16 + 10 + 3 unequal charges on the sphere S² with the logarithmic repulsion −ln r

29 classical particles lie on the unit sphere in ℝ³: 16 of kind A with charge q = 1, 10 of kind B with charge q = 2 and 3 of kind C with charge q = 4. A pair at chord distance r has the energy qq′ times −ln r. Enclose the lowest total energy E₀.

Bounds are rounded outwards (lower ones down, upper ones up). Unless stated otherwise, gaps come from the printed bounds.

With t = x·y = 1 − r²/2, two unit charges have f(t) = −½ ln(2 − 2t). The zonal polynomials of S² are P₁ = t, P₂ = (3t² − 1)/2, P₃ = (5t³ − 3t)/2, P₄ = (35t⁴ − 30t² + 3)/8, … By the addition theorem, Σ_ij z_i z_j P_k(t_ij) ≥ 0 for any weights z.

First take z = q. Then any h = Σ c_k P_k ≤ f with c₁, c₂, … ≥ 0 gives E₀ ≥ [2304c₀ − 104h(1)]/2, as Σq = 48 and Σq² = 104. That is the Delsarte–Yudin problem for M = 288/13 ≈ 22.154 equal particles. If their low multipoles vanished, a particle's partners would have Σ t^j = M⟨t^j⟩ − 1, with the uniform average ⟨t^j⟩, that is −1, 6.3846, −1, 3.4308, −1, 2.1648, … The best h of degree m touches f at the nodes t of their Gauss or Radau rule, with weights w, and proves 52 Σ w f. The table skips some m, and uses the unrounded t and w.
m | t (w) | f(t) | lower bound
1 | −0.047 (21.15) | −0.3697 | −407
2 | −1 (5.25), 0.267 (15.9) | −0.6931, −0.1911 | −347.3
3 | −0.602 (10.43), 0.492 (10.73) | −0.5824, −0.007628 | −320.0
4 | −1 (2.29), −0.339 (10.6), 0.590 (8.27) | −0.6931, −0.4925, 0.09954 | −311.12
5 | −0.796 (5.59), −0.088 (9.09), 0.655 (6.48) | −0.6392, −0.3885, 0.1855 | −306.94
7 | −0.909 (2.6), −0.520 (5.88), 0.092 (7.22), 0.688 (5.46) | −0.6700, −0.5561, −0.2982, 0.2355 | −305.53

A single h touches f at the same t for all pairs, whatever their charges. Instead give pairs of the kinds a and b their own h_ab = c_ab + Σ G_k[a, b] P_k ≤ f. If the matrices G_k are positive semidefinite, each multipole term T_k = ½ Σ_ij q_i q_j G_k[a_i, a_j] P_k(t_ij) is nonnegative, and E is a constant plus Σ_pairs qq′(f − h_ab) + Σ T_k. A certificate of degree 3, checked in interval arithmetic, is
h_AA = −0.2455 + 0.644 P₁ + 0.25 P₂ + 0.11 P₃
h_AB = −0.2457 + 0.634 P₁ + 0.24 P₂ + 0.096 P₃
h_AC = −0.2484 + 0.615 P₁ + 0.219 P₂ + 0.074 P₃
h_BB = −0.2468 + 0.625 P₁ + 0.231 P₂ + 0.086 P₃
h_BC = −0.2503 + 0.606 P₁ + 0.21 P₂ + 0.066 P₃
h_CC = −0.2553 + 0.588 P₁ + 0.192 P₂ + 0.051 P₃
The G_k pass an exact positivity test, with determinants 1.8×10⁻⁷, 9.0×10⁻⁹, 7.6×10⁻⁸. The constant is qq′c_ab for each pair, less ½q² Σ_k G_k[a, a] for each particle:
E₀ ≥ 120 × (−0.2455) + 320 × (−0.2457) + 192 × (−0.2484) + 180 × (−0.2468) + 240 × (−0.2503) + 48 × (−0.2553) − 8 × 1.004 − 20 × 0.942 − 24 × 0.831 = −319.3432.

Semidefinite programs give the best certificates. The middle columns are the dual optimum's nearest shell with at least 0.05 partners, as t (partners), and are uncertified.
degree | A around A | A around B | A around C | B around B | B around C | C around C | lower bound | seconds
1 | 0.004 (15) | −0.018 (16) | −0.064 (16) | −0.04 (9) | −0.087 (10) | −0.136 (2) | −407 | 0.06
2 | 0.338 (11.68) | 0.308 (12.23) | 0.242 (11.06) | 0.277 (6.87) | 0.209 (7.18) | 0.137 (2) | −346.8 | 0.09
3 | 0.578 (8.79) | 0.541 (7.98) | 0.455 (6.41) | 0.503 (4.38) | 0.414 (5.7) | 0.32 (1.34) | −319.1 | 0.1
6 | 0.806 (5.23) | 0.751 (2.48) | 0.597 (4.93) | 0.694 (3.49) | 0.54 (3.11) | 0.384 (1.3) | −303.45 | 0.3
9 | 0.855 (2.58) | 0.777 (3.31) | 0.671 (3.41) | 0.693 (2.86) | 0.566 (1.67) | 0.431 (2) | −302.106 | 0.4
15 | 0.854 (2.1) | 0.786 (3.13) | 0.669 (4.84) | 0.708 (2.09) | 0.576 (2.79) | 0.427 (0.08) | −301.9901 | 0.9
24 | 0.854 (1.89) | 0.787 (3.28) | 0.669 (5.14) | 0.708 (2.05) | 0.576 (2.56) | 0.427 (0.08) | −301.9882 | 1.9

The best of 800 numerical descents (point group C1) has its nearest pairs in these ranges (up to four in a row).
pairs | t (partners) | energy of all such pairs
A around A | 0.88 to 0.8 (2.25), 0.57 (0.25), 0.5 to 0.2 (3), 0.06 to −0.33 (4.75) | −31.4798
A around B | 0.81 to 0.75 (3.1), 0.55 (0.1), 0.47 to 0.07 (4.9), 0.01 to −0.99 (7.9) | −75.4446
A around C | 0.7 to 0.64 (4.67), 0.36 to 0.11 (4.33), −0.26 to −0.39 (3), −0.51 to −0.56 (1.33) | −46.6566
B around B | 0.74 to 0.67 (2.6), 0.37 to 0.26 (1.6), 0.09 to −0.01 (1), −0.09 to −0.17 (0.6) | −38.9719
B around C | 0.6 to 0.58 (1), 0.24 to 0.06 (2.33), −0.01 (0.33), −0.13 to −0.15 (0.67) | −98.2321
C around C | 0.44 to 0.43 (1.33), −0.58 (0.67) | −11.1189
So −301.9882 ≤ E₀ ≤ −301.9039. Relative to the correlation energy (the 89.44 saved over random positions), the gap is 4.1% with a single h of degree 7, and with matrices 118% at degree 1, 50% at 2, 19% at 3, 1.7% at 6, 0.23% at 9, 0.096% at 15 and 0.094% at 24.

From unrounded values, the last gap comes from f − h on AB pairs (12%), f − h on AA pairs (10%), f − h on AC pairs (8%), T₁₁ (8%) and other terms, each no larger (62% in all). In the degree-24 certificate, the top eigenvectors of G₁, G₂, …, times the charges, weight a C 3.75, 3.26, 2.58, 1.77, 0.89, 0.04, −0.72, −1.28 times as much as an A, against the charge ratio 4.